Moment hierarchy for the spin-1/2 XXZ model on an eight-coordinated hexagonal net, J = (1, 1, 1), Δ = 0.5

Spins 1/2 with Pauli matrices X, Y, Z sit on an infinite eight-coordinated hexagonal net. Its 3D cell has six sites (A1 to A6), and A6(0,1,0) is A6 shifted by (0,1,0) cells. Each cell's 24 bonds form three symmetry classes:
class 1, J₁ = 1: A1–A5, A1–A6(0,1,0), A2–A4(−1,−1,0), A2–A6, A3–A4, A3–A5(1,0,1) (making chains)
class 2, J₂ = 1: A1–A4, A1–A4(0,0,−1), A2–A5, A2–A5(0,0,1), A3–A6, A3–A6(0,0,1) (making chains)
class 3, J₃ = 1: A1–A2, A1–A2(1,1,0), A1–A3(0,0,−1), A1–A3(0,1,−1), A2–A3, A2–A3(−1,0,0), A4–A5(0,0,1), A4–A5(1,1,1), A4–A6, A4–A6(0,1,0), A5–A6, A5–A6(−1,0,0) (making separate nets)
H = Σ J (XᵢXⱼ + YᵢYⱼ + Δ ZᵢZⱼ) counts each bond once, with Δ = 0.5. Bound the ground-state energy per site, e.

Bounds and proved ranges are rounded outwards (lower ends down, upper ends up). Gaps and percentages come from the printed numbers.

Let t₁, t₂, t₃ be the means of ⟨XX + YY⟩ over each class and z₁, z₂, z₃ those of ⟨ZZ⟩ over each class. Then e = t₁ + t₂ + 2t₃ + 0.5 z₁ + 0.5 z₂ + z₃. Averaged over spin rotations about z, a bond has ⟨XX⟩ = ⟨YY⟩ = t/2. Squares give a first bound. Products are symmetrized, so that anticommuting strings cancel, and a string outside H is bounded by ±1.
Call A1 site 0 and A5, A6(0,1,0), A4, A4(0,0,−1), A2, A3(0,0,−1), A2(1,1,0), A3(0,1,−1) sites 1 to 8, with T₁ = X₀X₁+X₀X₂+Y₀Y₁+Y₀Y₂, T₂ = X₀X₃+X₀X₄+Y₀Y₃+Y₀Y₄, T₃ = X₀X₅+X₀X₆+X₀X₇+X₀X₈+Y₀Y₅+Y₀Y₆+Y₀Y₇+Y₀Y₈, T₄ = Z₀Z₁+Z₀Z₂, T₅ = Z₀Z₃+Z₀Z₄ and T₆ = Z₀Z₅+Z₀Z₆+Z₀Z₇+Z₀Z₈. For V = 11 + T₁ + T₂ + T₃ + 0.6 T₄ + 0.6 T₅ + 0.6 T₆,
  0 ≤ V² = 121 + 22T₁ + 22T₂ + 22T₃ + 13.2 T₄ + 13.2 T₅ + 13.2 T₆ + T₁² + 2T₁T₂ + 2T₁T₃ + 1.2 T₁T₄ + 1.2 T₁T₅ + 1.2 T₁T₆ + T₂² + 2T₂T₃ + 1.2 T₂T₄ + 1.2 T₂T₅ + 1.2 T₂T₆ + T₃² + 1.2 T₃T₄ + 1.2 T₃T₅ + 1.2 T₃T₆ + 0.36 T₄² + 0.72 T₄T₅ + 0.72 T₄T₆ + 0.36 T₅² + 0.72 T₅T₆ + 0.36 T₆².
On average T₁ = 2t₁, T₂ = 2t₂, T₃ = 4t₃, T₄ = 2z₁, T₅ = 2z₂, T₆ = 4z₃, T₁² ≤ 8 − 4z₁, T₁T₂ ≤ 4 + 2t₃, T₁T₃ ≤ 12 + 2t₂, T₁T₄ = −2t₁, T₁T₅ = 0, T₁T₆ = 0, T₂² ≤ 8 − 4z₂, T₂T₃ ≤ 12 + 2t₁, T₂T₄ = 0, T₂T₅ = −2t₂, T₂T₆ = 0, T₃² ≤ 32 − 8z₃, T₃T₄ = 0, T₃T₅ = 0, T₃T₆ = −4t₃, T₄² ≤ 4, T₄T₅ ≤ 2 + 2z₃, T₄T₆ ≤ 6 + 2z₂, T₅² ≤ 4, T₅T₆ ≤ 6 + 2z₁ and T₆² ≤ 16, so 45.6 t₁ + 45.6 t₂ + 87.2 t₃ + 23.84 z₁ + 23.84 z₂ + 46.24 z₃ ≥ −243.72.
Multiplying by 0.02193 gives e ≥ −5.34478 + R, with the remainder R = −0.000008 t₁ − 0.000008 t₂ + 0.08771 t₃ − 0.02282 z₁ − 0.02282 z₂ − 0.01405 z₃ (rounded away from zero). Since t₁ ≤ 2, t₂ ≤ 2, t₃ ≥ −2, z₁ ≤ 1, z₂ ≤ 1 and z₃ ≤ 1, R ≥ −0.23515. So e ≥ −5.5800.

Any state bounds e from above. These repeat a unit along the given cell vectors, perhaps with commuting or disjoint gates on top, so that interval arithmetic can evaluate them on the infinite lattice.
optimized unit | repeated by | e ≤
18 unentangled spins | (1,0,0) (0,1,0) (0,0,3) | −2.2057
18 spins with 72 commuting gates exp(−iθSᶻSᶻ), one a bond, in local axes | (1,0,0) (0,1,0) (0,0,3) | −2.5308
one 16-site and one 2-site cluster | (1,0,0) (0,1,0) (0,0,3) | −2.3752
one 16-site and one 2-site cluster joined by four 4-site and one 2-site gate | (1,0,0) (0,1,0) (0,0,3) | −2.4542

The matrix ⟨P†Q⟩ over any list of operators is positive semidefinite in every state. A ground state averaged over symmetries keeps its energy, so entries can be equated under translations and 12 point operations, and many vanish or coincide by spin symmetries and time reversal. Optimizing over the remaining entries, or moments, is a semidefinite program, whose dual certificate is verified in interval arithmetic. The list is centred on A1, with 1 included, and reach is the sum of an operator's sites' distances from the centre, in bonds. For example, with A1, A5, A4, A2 as sites 0 to 3, the matrix's real part includes
P \ Q | X₀ | X₁ | X₂ | iZ₀Y₂ | iZ₀Y₃
X₀ | 1 | (1/2)t₁ | (1/2)t₂ | (1/2)t₂ | (1/2)t₃
X₁ | (1/2)t₁ | 1 | ⟨X₁X₂⟩ | 0 | 0
X₂ | (1/2)t₂ | ⟨X₁X₂⟩ | 1 | −z₂ | 0
iZ₀Y₂ | (1/2)t₂ | 0 | −z₂ | 1 | ⟨Y₂Y₃⟩
iZ₀Y₃ | (1/2)t₃ | 0 | 0 | ⟨Y₂Y₃⟩ | 1

rung | operators added (how many) | moments | e ≥ | relative gap to −2.5308 | seconds
1 | X, Y, Z to reach 1 (27); H's own bond strings to reach 1 (24) | 28 | −3.3372 | 32% | <0.1
2 | X, Y, Z to reach 4 (717); H's own bond strings to reach 2 (42) | 1066 | −3.3080 | 31% | 7
3 | other Pauli strings on bonds to reach 2 (84) | 1195 | −2.8417 | 12% | 8
4 | other Pauli strings on bonds to reach 4 (576) | 4396 | −2.8300 | 12% | 45
Here and below, a list inherits the bound of any list that it contains, where that is higher than its own solve gave.

Starting from rung 3's −2.8417, each group of operators is either dropped or extended by one shell, and the extensions' gains were used to choose rung 4:
operators | e ≥ if dropped | next reach (how many) | moments | e ≥ if extended
X, Y, Z | −3.3102 | not run | – | –
H's own bond strings | −2.8417 | 3 (174) | 2542 | −2.8417
other Pauli strings on bonds | −3.3080 | 3 (348) | 2818 | −2.8311
Dropping X, Y, Z costs most, 0.4685 or 151% of that rung's gap. Of the extensions that were run, that of other Pauli strings on bonds gains most, 0.0106 or 3.4% of that rung's gap.

Rung 4 raises the −5.5800 worked out above to −2.8300, with a separate certificate that isn't printed. So −2.8300 ≤ e ≤ −2.5308, which is 0.3251 to 0.6243 below the unentangled state's −2.2057. Minimizing and maximizing a mean under rung 3 and e ≤ −2.5308 bounds it too.
symmetry-averaged mean | rung 4, uncertified | best trial state | proved range
t₁ | −0.020 | 0.157 | −1.043 to 0.429
t₂ | −0.610 | −0.482 | −1.166 to 0.149
t₃ | −0.941 | −0.991 | not run
z₁ | −0.060 | −0.019 | not run
z₂ | −0.148 | −0.091 | not run
z₃ | −0.213 | −0.169 | −0.561 to 0.049
XX on A1–A6 (2 steps) | 0.150 | not run | −0.131 to 0.686
XX on A1–A3 (2 steps) | 0.281 | not run | −0.318 to 0.602
XX on A1–A2(1,0,0) (3 steps) | −0.329 | not run | −0.622 to 0.667
XX on A1–A1(1,0,0) (3 steps) | 0.356 | not run | not run
XX on A1–A2(0,1,1) (4 steps) | 0.023 | not run | not run

At other values of Δ, rung 3 and a state with commuting gates, its repeating unit and angles chosen afresh for each row, give these bounds, beside some of the rung's uncertified means:
Δ | e ≥ | e ≤ | relative gap | z₁ | z₂ | z₃ | XX on A1–A6
−0.1 | −2.5277 | −2.3150 | 9.2% | 0.003 | −0.09 | −0.18 | 0.13
0.1 | −2.6217 | −2.3735 | 10% | −0.02 | −0.11 | −0.18 | 0.14
0.3 | −2.7237 | −2.4464 | 11% | −0.04 | −0.13 | −0.19 | 0.15
0.7 | −2.9804 | −2.6248 | 14% | −0.08 | −0.18 | −0.25 | 0.15
0.9 | −3.1473 | −2.7267 | 15% | −0.08 | −0.22 | −0.32 | 0.16
1.3 | −3.6547 | −3.1821 | 15% | 0.04 | −0.39 | −0.62 | 0.12